Eleven strictly correlated electrons in an exponential cloud with a dome-shaped core

In continuous three-dimensional space, eleven electrons have a density ρ that is the sum of a part ∝ (1 − r²/4)² for r < 2, holding 3, and a part ∝ exp(−2r/3), holding 8. Pairs at distance d repel with w = 1/√(d² + 0.25). V is the least mean repulsion of any plan, a joint distribution of the 11 positions with density ρ.

Bounds on V are rounded outwards (lower ones down, upper ones up), and percentages come from the printed numbers unless stated otherwise.

A first bound uses only ∫r²ρ = 3·(4/3) + 8·27 = 220. As Σ_{i<j} d² = 11Σ|r_i|² − |Σr_i|², the mean d² of the 55 pairs is at most (1/5)·220 = 44, and since w is falling and convex in d², V is at least 55 times w at that d²: V ≥ 8.2.

Upper bounds. The mean number N(r) within r is 1, 2, … at r = 0.863, 1.16, 1.44, 1.85, 2.59, 3.29, 4.01, 4.84, 5.88, 7.49. Cut ρ into 2200 thin shells of equal weight, deal them into 200 equally likely configurations, optimize each one's angles and rotate it at random. Placing electrons at N(r) = t, 1 + t, 2 + t, … for 0 < t < 1 gives V ≤ 12.8179, the zigzag t, 2 − t, 2 + t, 4 − t, 4 + t, … gives 12.7719, and annealing the deal gives 12.7652 (8 s).

Lower bounds. Suppose w ≥ g = u(r) + u(r′) + Σ_{l≤L} K_l(r, r′) P_l(cos θ) at all radii and mutual angles θ, where each kernel K_l is positive semidefinite. Summed over all pairs and self-pairs, its term is a sum of squared multipole moments, which average at least those of ρ (zero for l > 0). So V ≥ 10∫ρu + ½∬ρρK₀ − ½Σ∫ρK_l(r, r). A semidefinite program finds g in 20 radial splines, and interval arithmetic checks it everywhere, lowering it slightly where needed. Gaps to the best plan are relative to its repulsion:
L | unknowns | V ≥ | gap | time | g at r = r′ = 2.9
0 | 210 | 10.2456 | 20% | 6 s | 0.172
1 | 420 | 12.5023 | 2.1% | 9 s | 0.239 + 0.089 cos θ
2 | 630 | 12.7313 | 0.27% | 11 s | 0.258 + 0.119 cos θ + 0.032 P₂
3 | 840 | 12.7518 | 0.10% | 13 s | 0.265 + 0.132 cos θ + 0.046 P₂ + 0.009 P₃
4 | 1050 | no gain | 0.10% | 15 s | 0.265 + 0.131 cos θ + 0.046 P₂ + 0.009 P₃
Terms of g under 0.0005 in size are left out.

So 12.7518 ≤ V ≤ 12.7652. What follows is uncertified. In the best plan, multipole fluctuations account for 6% of the unrounded gap (l = 1), 5% (l = 2) and 11% (l = 3). The rest is any other l, w − g on the plan's pairs, and discretization.

The bound's derivative approximates the Kantorovich potential v = δV/δρ; a trap −v would balance the repulsion. The last three columns are averages over the best plan, for an electron at r and for the count within r:
r | N(r) | ρ | v − v(11) | outward force | distance to nearest neighbour | count's variance
0.48 | 0.20 | 0.42 | 3.23 | 0.54 | 1.5 | 0.16
0.71 | 0.60 | 0.36 | 3.09 | 0.68 | 1.5 | 0.24
1.1 | 1.78 | 0.24 | 2.81 | 0.76 | 1.6 | 0.32
1.4 | 2.87 | 0.14 | 2.57 | 0.77 | 1.7 | 0.40
1.8 | 3.92 | 0.043 | 2.28 | 0.71 | 1.9 | 0.11
2.6 | 5.01 | 0.017 | 1.77 | 0.55 | 2.5 | 0.38
3.3 | 6.02 | 0.010 | 1.43 | 0.43 | 2.9 | 0.24
4.1 | 7.12 | 0.0061 | 1.12 | 0.34 | 3.4 | 0.10
5 | 8.18 | 0.0034 | 0.854 | 0.26 | 3.9 | 0.48
6.3 | 9.32 | 0.0014 | 0.564 | 0.19 | 4.8 | 0.30
8.6 | 10.40 | 0.00031 | 0.224 | 0.12 | 6.9 | 0.24
11 | 10.82 | 6.2×10⁻⁵ | 0 | 0.075 | 9.1 | 0.15

How closely the rounded series for g follow w at r = r′ = 2.9:
θ | w | L = 1 | L = 2 | L = 4
15° | 1.102 | 0.325 | 0.402 | 0.440
30° | 0.632 | 0.316 | 0.381 | 0.410
45° | 0.440 | 0.302 | 0.350 | 0.368
60° | 0.340 | 0.284 | 0.314 | 0.321
75° | 0.280 | 0.262 | 0.276 | 0.277
90° | 0.242 | 0.239 | 0.242 | 0.242
105° | 0.216 | 0.216 | 0.214 | 0.216
120° | 0.198 | 0.195 | 0.195 | 0.198
150° | 0.178 | 0.162 | 0.175 | 0.177
180° | 0.172 | 0.150 | 0.171 | 0.171

Each program's dual is a relaxed pair distribution. In any plan 11 + 2⟨Σ_{i<j} P_l(cos θ)⟩ is a mean square, but these distributions need to keep it nonnegative only for l ≤ L:
l | L = 1 | L = 2 | L = 4 | plan
1 | 0.1 | 0.2 | 0.2 | 0.1
2 | −37 | 1.1 | 0.6 | 0.6
3 | 25 | −22 | 5 | 7
4 | 39 | 46 | 30 | 38
5 | −2.7 | −5 | 4 | 4
6 | −4 | 29 | 17 | 12

Some of the plan's configurations, as radii and angles from the outermost, with their repulsion before rounding:
7.6 at 0°, 6.9 at 147°, 5.9 at 110°, 4.7 at 90°, 3.6 at 77°, 2.3 at 57°, 2.1 at 142°, 1.6 at 31°, 1.5 at 121°, 1.2 at 102°, 0.38 at 78°: repulsion 12.9
8.9 at 0°, 6.6 at 138°, 5.7 at 117°, 4.6 at 100°, 3.3 at 88°, 2.8 at 61°, 2.3 at 32°, 1.6 at 148°, 1.3 at 119°, 1.1 at 83°, 0.55 at 60°: repulsion 12.8
9.5 at 0°, 6.4 at 139°, 5.6 at 120°, 4.4 at 99°, 3.6 at 89°, 2.9 at 60°, 2.4 at 34°, 1.5 at 147°, 1.3 at 119°, 0.98 at 80°, 0.66 at 61°: repulsion 12.8
8.2 at 0°, 7.3 at 154°, 5.0 at 106°, 4.3 at 94°, 3.8 at 90°, 3.3 at 75°, 2.0 at 17°, 1.8 at 165°, 1.1 at 104°, 0.96 at 83°, 0.75 at 77°: repulsion 12.8
8.0 at 0°, 7.6 at 159°, 4.7 at 102°, 4.2 at 93°, 3.9 at 90°, 3.5 at 79°, 2.0 at 13°, 1.8 at 169°, 1.1 at 100°, 0.95 at 85°, 0.83 at 82°: repulsion 12.8